Two particles of charge −1 and one of charge 2 in a parabolic dot, at coupling 0.25

In the 3D continuum and in oscillator units, H = Σ (pᵢ² + rᵢ²)/2 + 0.25Σ qᵢqⱼ/rᵢⱼ, with each pair counted once, q = −1 for two particles and q = 2 for one, and no exchange symmetry imposed. Bound the lowest energy E.

Final and intermediate bounds are rounded outwards (lower ones down, upper ones up). Gaps come from the printed numbers.

1. Hall and Post's identity. Σ pᵢ² = ((Σ pᵢ)² + Σ (pᵢ − pⱼ)²)/3, and the same holds for positions. A pair has r = rᵢⱼ, −i∇ = (pᵢ − pⱼ)/2 and g = (3/2)qᵢqⱼ times the coupling. H is the centre of mass, at 3/2, plus 2/3 of a sum over pairs of h = −∇² + r²/4 + g/r, with g = 0.375 for one −− pair and −0.75 for two +− pairs. Replacing each h by its lowest level bounds E from below. That is an s level, so only s levels count here. At g = 0 the first two are 3/2 and 7/2. In the first, ⟨1/r⟩ = √(2/π), which is between 0.79788 and 0.79789, ⟨r⟩ is twice that, and 1/r has the variance 1 − 2/π < 0.3634.

2. Shared kinetic energy and Bazley. An attraction can take a share t of the kinetic energy, which makes a hydrogen atom at −g²/(4t) and leaves an oscillator scaled by √(1 − t). By Cauchy–Schwarz, a repulsion lifts the lowest level by at least g/⟨r⟩, up to the next s level (Bazley).
g = 0.375: h ≥ 1.5 + min(0.375/(2·0.79789), 2) ≥ 1.73499
g = −0.75: h ≥ 1.5·√0.6 − 0.75²/(4·0.4) ≥ 0.81033
So E ≥ 3/2 + (2/3)·1.73499 + (4/3)·0.81033 = 3.7371.

3. Temple's inequality. In the ground state at g = 0, h has the mean 3/2 + g√(2/π) and the variance g²(1 − 2/π). If the mean is below the second s level, the lowest is at least mean − variance/(second − mean). A repulsion only raises levels, and for an attraction, Weyl's inequality bounds the second s level by the oscillator's second plus the atom's first.
g = 0.375: the second s level is at least 3.5, and the mean is between 1.79920 and 1.79921, so h ≥ 1.79920 − 0.3634·0.375²/(3.5 − 1.79921) ≥ 1.76915.
g = −0.75: the second s level is at least 3.5·√0.74 − 0.75²/(4·0.26) ≥ 2.469, and the mean is between 0.90158 and 0.90159, so h ≥ 0.90158 − 0.3634·0.75²/(2.469 − 0.90159) ≥ 0.77116, and step 2's value stays.
So E ≥ 3/2 + (2/3)·1.76915 + (4/3)·0.81033 ≥ 3.7598.

4. A squeezed Gaussian. Any state's mean energy bounds E from above. Take the ground state without charges, and multiply the variance of each relative (Jacobi) mode by some u, which makes its energy 0.75(u + 1/u). A pair whose variance is multiplied by s has ⟨1/r⟩ = √(2/π)/√s. A like pair has its group's factor. The variance of a +− pair comes from each particle's offset from its group's centre, with the share (n − 1)/(2n) for a group of n, and the rest from the centres' separation. Take u = 0.98 for the mode within the negative charges and 0.82 for the motion of one sign against the other. A +− pair's variance is then multiplied by (1/4)·0.98 + (3/4)·0.82 = 0.86.
The relative oscillators give 0.75·(0.98 + 1/0.98 + 0.82 + 1/0.82) ≤ 3.02995, and the charges 0.25·√(2/π)·(1/√0.98 − 4/√0.86) ≤ −0.65888. So E ≤ 3/2 + 3.02995 − 0.65888 ≤ 3.8711.

Result: 3.7598 ≤ E ≤ 3.8711. Relative to the attraction in the free ground state, 2·0.5·√(2/π) ≈ 0.798, the gaps are 16.8% (shared kinetic energy and Bazley) and 13.9% (Temple). So the charges lower the energy from 9/2.

Second case. H = Σ (pᵢ² + rᵢ²)/2 + 0.33Σ qᵢqⱼ/rᵢⱼ, with each pair counted once, q = −1 for two particles and q = 2 for one, and no exchange symmetry imposed.

1. Hall and Post's identity. H is the centre of mass, at 3/2, plus 2/3 of a sum over pairs of h = −∇² + r²/4 + g/r, with g = 0.495 for one −− pair and −0.99 for two +− pairs.

2. Shared kinetic energy and Bazley.
g = 0.495: h ≥ 1.5 + min(0.495/(2·0.79789), 2) ≥ 1.81019
g = −0.99: h ≥ 1.5·√0.5 − 0.99²/(4·0.5) ≥ 0.57061
So E ≥ 3/2 + (2/3)·1.81019 + (4/3)·0.57061 ≥ 3.4676.

3. Temple's inequality.
g = 0.495: the second s level is at least 3.5, and the mean is between 1.89495 and 1.89496, so h ≥ 1.89495 − 0.3634·0.495²/(3.5 − 1.89496) ≥ 1.83947.
g = −0.99: the second s level is at least 3.5·√0.66 − 0.99²/(4·0.34) ≥ 2.122, and the mean is between 0.71009 and 0.71010, so h ≥ 0.71009 − 0.3634·0.99²/(2.122 − 0.71010) ≥ 0.45782, and step 2's value stays.
So E ≥ 3/2 + (2/3)·1.83947 + (4/3)·0.57061 ≥ 3.4871.

4. A squeezed Gaussian. Take u = 0.97 for the mode within the negative charges and 0.76 for the motion of one sign against the other. A +− pair's variance is then multiplied by (1/4)·0.97 + (3/4)·0.76 = 0.8125.
The relative oscillators give 0.75·(0.97 + 1/0.97 + 0.76 + 1/0.76) ≤ 3.05754, and the charges 0.33·√(2/π)·(1/√0.97 − 4/√0.8125) ≤ −0.90108. So E ≤ 3/2 + 3.05754 − 0.90108 ≤ 3.6565.

Result: 3.4871 ≤ E ≤ 3.6565. Relative to the attraction in the free ground state, 2·0.66·√(2/π) ≈ 1.05, the gaps are 18.0% (shared kinetic energy and Bazley) and 16.1% (Temple). So the charges lower the energy from 9/2.

Third case. H = Σ (pᵢ² + rᵢ²)/2 + 0.47Σ qᵢqⱼ/rᵢⱼ, with each pair counted once, q = −1 for two particles and q = 2 for one, and no exchange symmetry imposed.

1. Hall and Post's identity. H is the centre of mass, at 3/2, plus 2/3 of a sum over pairs of h = −∇² + r²/4 + g/r, with g = 0.705 for one −− pair and −1.41 for two +− pairs.

2. Shared kinetic energy and Bazley.
g = 0.705: h ≥ 1.5 + min(0.705/(2·0.79789), 2) ≥ 1.9417
g = −1.41: h ≥ 1.5·√0.4 − 1.41²/(4·0.6) ≥ 0.1203
So E ≥ 3/2 + (2/3)·1.9417 + (4/3)·0.1203 ≥ 2.954.

3. Temple's inequality.
g = 0.705: the second s level is at least 3.5, and the mean is between 2.0625 and 2.0626, so h ≥ 2.0625 − 0.3634·0.705²/(3.5 − 2.0626) ≥ 1.9368, and step 2's value stays.
g = −1.41: the second s level is at least 3.5·√0.54 − 1.41²/(4·0.46) ≥ 1.491, and the mean is between 0.3749 and 0.3750, so h ≥ 0.3749 − 0.3634·1.41²/(1.491 − 0.3750) ≥ −0.2725, and step 2's value stays.
So Temple's inequality gains nothing here.

4. A squeezed Gaussian. Take u = 0.95 for the mode within the negative charges and 0.7 for the motion of one sign against the other. A +− pair's variance is then multiplied by (1/4)·0.95 + (3/4)·0.7 = 0.7625.
The relative oscillators give 0.75·(0.95 + 1/0.95 + 0.7 + 1/0.7) ≤ 3.0985, and the charges 0.47·√(2/π)·(1/√0.95 − 4/√0.7625) ≤ −1.3330. So E ≤ 3/2 + 3.0985 − 1.3330 ≤ 3.266.

Result: 2.954 ≤ E ≤ 3.266. The gap is 20.8% of the attraction in the free ground state, 2·0.94·√(2/π) ≈ 1.50. So the charges lower the energy from 9/2.